Torsional levels of picolinamide

Let φ be the O–C–C–N dihedral angle of picolinamide (SMILES NC(=O)c1ccccn1). In cm⁻¹, on 2π-periodic functions,

H = −F d²/dφ² + V, F = 0.576, V = 2416 + 1562 cos φ − 694 cos 2φ + 281 cos 3φ + 191 cos 4φ + 70 cos 5φ.

V was fitted to MP2/def2-TZVP energies along a relaxed scan (rms error 40 cm⁻¹), and F to the inverse reduced moment of inertia; the rounded numbers define H. Let E₀ < E₁ < … be the levels whose states are even in φ. Bound the ground level E₀ and the spacings above it, and find what they prove about the shape of picolinamide. All claims are about this model, not about experiment.

Bounds, including derived ones, the tabulated min U and any figure marked "at least" or "at most", are rounded outwards (lower ones down, upper ones up). Percentages come from the printed numbers.

Between 0° and 180°, V peaks at 0° (3826.0) and 79° (3399.3). The well at 46° has V = 3080.878 and V″ = 4899.57, so its harmonic quantum is √(2·0.576·4899.57) = 75.129 and its harmonic ground level 3118.443. The well at 180° has V = 0.000 and V″ = 5561.00, so its harmonic quantum is √(2·0.576·5561.00) = 80.039 and its harmonic ground level 40.020.

For any S(φ), Barta's inequality with exp S gives E₀ ≥ min U, where U = V − 0.576(S″ + S′²). A cosine series S makes U a polynomial in cos φ, whose minimum is checked by Sturm's theorem.

S = −68.45 cos φ gives U ≈ 1066.604 + 1522.573 cos φ + 655.396 cos 2φ + 281.000 cos 3φ + 191.000 cos 4φ + 70.000 cos 5φ, with the minima 39.655 at 144° and 39.427 at 180°.

S = −61.1677 cos φ + 1.99304 cos 2φ gives a U with the minima 39.82456 at 172° and 39.82456 at 180°.

S = −76.44235 cos φ − 4.12351 cos 2φ − 1.02139 cos 3φ gives a U with the minima 39.825630 at 67°, 39.825113 at 172° and 39.825112 at 180°.

cosines in S | best min U found | distance to the upper bound 39.825686, relative to the zero-point energy 39.8 | time
1 | 39.42 | 1.0% | 90 ms
2 | 39.8245 | 0.0030% | 100 ms
3 | 39.82511 | 0.0014% | 200 ms

Excited levels need another argument. Keep cos mφ for m ≤ M. Within the omitted waves H ≥ 0.576m², and only the first 5 of them couple back, so a finite matrix bounds every level from below. That floor passes E₂₄ only from m ≈ √(3118/0.576) = 73.6. The upper ends are Ritz values, and the results after this table use M = 100. Rows that would repeat the one above are left out.

M | E₀ | E₂₄ | time
30 | [39.803, 39.826] | [788, 3585] | 30 ms
40 | [39.825685, 39.825686] | [1272, 3415] | 40 ms
50 | [39.825685, 39.825686] | [1871, 3299] | 60 ms
60 | [39.825685, 39.825686] | [2585, 3190] | 80 ms
70 | [39.825685, 39.825686] | [2968, 3118] | 90 ms
80 | [39.825685, 39.825686] | [3117.658962, 3117.658963] | 100 ms

In this table Barta's bound with 3 cosines is passed at M = 40. The lowest harmonic level, 40.020, is too high by at least 0.19.

With E₁ in [197.5935, 197.5936], the spacing E₁ − E₀ is 157.76 to 157.77. The same truncation works in the other sector, where the bounds are subtracted before rounding. Among sin mφ, the lowest level is 79.265 to 79.266 above E₀. E₀ is about 3359.5 below the lowest peak, at 79°.

Which levels belong to the well at 46°? A Ritz vector's residual, over the certified distance to the neighbouring levels, bounds the error in any probability (Davis–Kahan), here by 2×10⁻⁷. The weights from 0° to 79°, with its symmetric images, are:

level | energy | weight
E₀ | [39.825685, 39.825686] | ≤ 0.001
E₁ | [197.5935, 197.5936] | ≤ 0.001
E₂ | [352.3598, 352.3599] | ≤ 0.001
E₂₁ | [2824.5212, 2824.5213] | ≤ 0.001
E₂₂ | [2929.1211, 2929.1212] | ≤ 0.001
E₂₃ | [3029.8841, 3029.8842] | ≤ 0.001
E₂₄ | [3117.658962, 3117.658963] | ≥ 0.999

The omitted levels, E₃ to E₂₀, have weights of at most 0.001. So E₂₄ is the first of these levels to lie mostly in that range, and it is below the well's rim, 3399.3. That conformer of picolinamide is 3077.8 to 3077.9 cm⁻¹ above the ground level. Against the well at 180°, the minima alone would say 3080.88, and the harmonic levels 3078.42.

Gaps and ratios use the printed bounds unless stated. Intermediate decimals and uncertified values are each rounded from full precision.